The Hartree–Fock weight in HCSi⁻, from energy moments

HCSi⁻ is linear, in the order H–C–Si along z. It has C–H = 1.09 Å and C–Si = 1.65 Å. Ĥ is the Coulomb Hamiltonian of 10 electrons (12 more are frozen) in 9 orbitals: 5σ² 6σ² 7σ² 2π⁴ of Hartree–Fock (RHF) in aug-cc-pVDZ, and the 4 virtual combinations closest to the STO-3G space. Its rounded integrals define a finite-basis problem, not the continuum one. Energies are in mEh, with totals counted from E(RHF) = −327.290 Eh. The Fock levels are 5σ −641 (59% on C), 6σ −412 (46% on C), 7σ −168 (84% on Si), 2π −90 (61% on C), 3π 466 (61% on Si), 8σ 708 (38% on C) and 9σ 1017 (45% on C). Percentages are uncertified weights of orbitals on atoms and, below, of vectors in excitations i → a of the RHF determinant (only the largest are listed).

ψ is the lowest of 1436 ¹A₁ states (in C₂v), with energy E₀. Bound w = |⟨Φ|ψ⟩|², for the RHF determinant Φ, from its Lanczos coefficients a_k (diagonal) and b_k, which encode its energy moments, and a sharp floor under the second level. Bounds are rounded outwards. Widths are taken from the printed bounds; other table entries, intermediate steps and diagnostics use unrounded values.

As exceptions, (V/D)², the share of the variance and the share of the slack come from the printed numbers.

The second ¹A₁ level (95% 2π → 3π), rounded down, is β = 183. A verified Cholesky factorization of Ĥ − β plus a rank-one term proves that only ψ lies below it (this step needs the whole matrix, and is not timed below). So w is Φ's whole weight below 183. These are the heaviest excitations in ψ, each with the norm V and mean energy D of its part of ĤΦ, and the first-order weight (V/D)² (all uncertified):
excitation | coupling V | energy D | (V/D)² | weight in ψ
2π² → 3π² | 200 | 905 | 0.049 | 0.040
5σ 2π → 3π 8σ | 129 | 1524 | 0.0072 | 0.0065
7σ 2π → 3π 8σ | 95 | 1139 | 0.0070 | 0.0040
6σ 2π → 3π 9σ | 125 | 1631 | 0.0059 | 0.0037
7σ² → 3π² | 55 | 806 | 0.0047 | 0.0030

Their V² make up 58% of the variance, b₁² = 380.45². With a₁ = 0, Cantelli's inequality gives w ≥ 183²/(183² + 380.45²) ≈ 0.187. Next, a₂ = 1670.37, so the Ritz values are 835.185 ∓ √(835.185² + 380.45²) = −82.57 and 1752.94. As E₀ is below the first, averaging (Ĥ − 1752.94)² in Φ gives w ≤ (380.45² + 1752.94²)/1835.51² ≈ 0.956 (Gauss). For the other side, the pivots of the Lanczos matrix minus β start from d₁ = −183, with d₂ = 1670.37 − 183 + 380.45²/183 = 2278.3. Closing the chain with a* = β + b₂²/d₂ = 183 + 778.10²/2278.3 = 448.7 makes β an eigenvalue, with the levels −168.6, 183 and 2104.8 (Gauss–Radau) and the lowest eigenvector (1, −0.4432, 0.5586). No spectrum with these moments has less weight below β (Chebyshev–Markov–Stieltjes), so w ≥ 1/(1 + 0.4432² + 0.5586²) ≈ 0.662.

Repeating this for 10 steps (18 ms to find a_k and b_k), the lowest levels also enclose E₀ (Lehmann, Ritz). The last column uses the uncertified w = 0.92292:
k | a_k | b_k | d_k | a* | E₀ ≥ | E₀ ≤ | w ≥ | w ≤ | width/(1 − w)
1 | 0 | 380 | −183 | −608 | −791.0 | 0 | 0.187 | 1 | 11
2 | 1670 | 778 | 2278 | 449 | −168.7 | −82.5 | 0.662 | 0.956 | 3.8
3 | 2532 | 1241 | 2083 | 922 | −114.6 | −94.3 | 0.840 | 0.938 | 1.3
4 | 2958 | 1421 | 2035 | 1175 | −103.8 | −97.5 | 0.893 | 0.930 | 0.48
5 | 3530 | 1542 | 2354 | 1193 | −100.5 | −98.5 | 0.912 | 0.926 | 0.18
6 | 3174 | 1542 | 1981 | 1384 | −99.60 | −98.92 | 0.9190 | 0.9244 | 0.070
7 | 3267 | 1424 | 1883 | 1260 | −99.30 | −99.06 | 0.9214 | 0.9236 | 0.029
8 | 2935 | 1401 | 1675 | 1354 | −99.208 | −99.117 | 0.92228 | 0.92321 | 0.012
9 | 2937 | 1279 | 1583 | 1216 | −99.174 | −99.141 | 0.92263 | 0.92302 | 0.0051
10 | 3347 | 1480 | 2131 | 1211 | −99.159 | −99.147 | 0.92280 | 0.92295 | 0.0019

At k = 3, 85% of the slack is in the lower bound, whose spectrum puts 0.11 at 183. The true second level has no weight, and the heaviest excited levels have 0.0061 at 389 (92% 2π² → 3π²), 0.0091 at 734 (23% 6σ → 8σ) and 0.0060 at 1152 (9.9% 7σ² → 8σ²), uncertified. Lowering β to 42 or −43 would leave w ≥ 0.659 or 0.232. Knowing E₀ = −99.15 would give Eckart's w ≥ 183/282.15 ≈ 0.648, and Gordon's w ≤ 1/(1 + (99.15/380.45)²) ≈ 0.937, and then [0.883, 0.928] at k = 2, [0.912, 0.925] at k = 3 and [0.9197, 0.9236] at k = 4.

Varying C–H, with new orbitals each time:
C–H | b₁ | a₂ | b₂ | β | w ≥ (Cantelli) | w at k = 2 | w later | heaviest excitation
0.90 Å | 377 | 1785 | 844 | 188 | 0.199 | [0.663, 0.961] | [0.9260, 0.9287] at k = 7 | 4.0% 2π² → 3π²
1.09 Å | 380 | 1670 | 778 | 183 | 0.187 | [0.662, 0.956] | [0.9214, 0.9236] at k = 7 | 4.0% 2π² → 3π²
1.30 Å | 384 | 1568 | 769 | 175 | 0.172 | [0.634, 0.950] | [0.9120, 0.9141] at k = 7 | 4.0% 2π² → 3π²
1.50 Å | 386 | 1493 | 784 | 165 | 0.154 | [0.594, 0.945] | [0.8981, 0.9005] at k = 7 | 4.0% 2π² → 3π²
1.70 Å | 388 | 1437 | 805 | 154 | 0.135 | [0.553, 0.940] | [0.8792, 0.8823] at k = 7 | 4.0% 2π² → 3π²

So w falls at each step from 0.90 Å to 1.70 Å.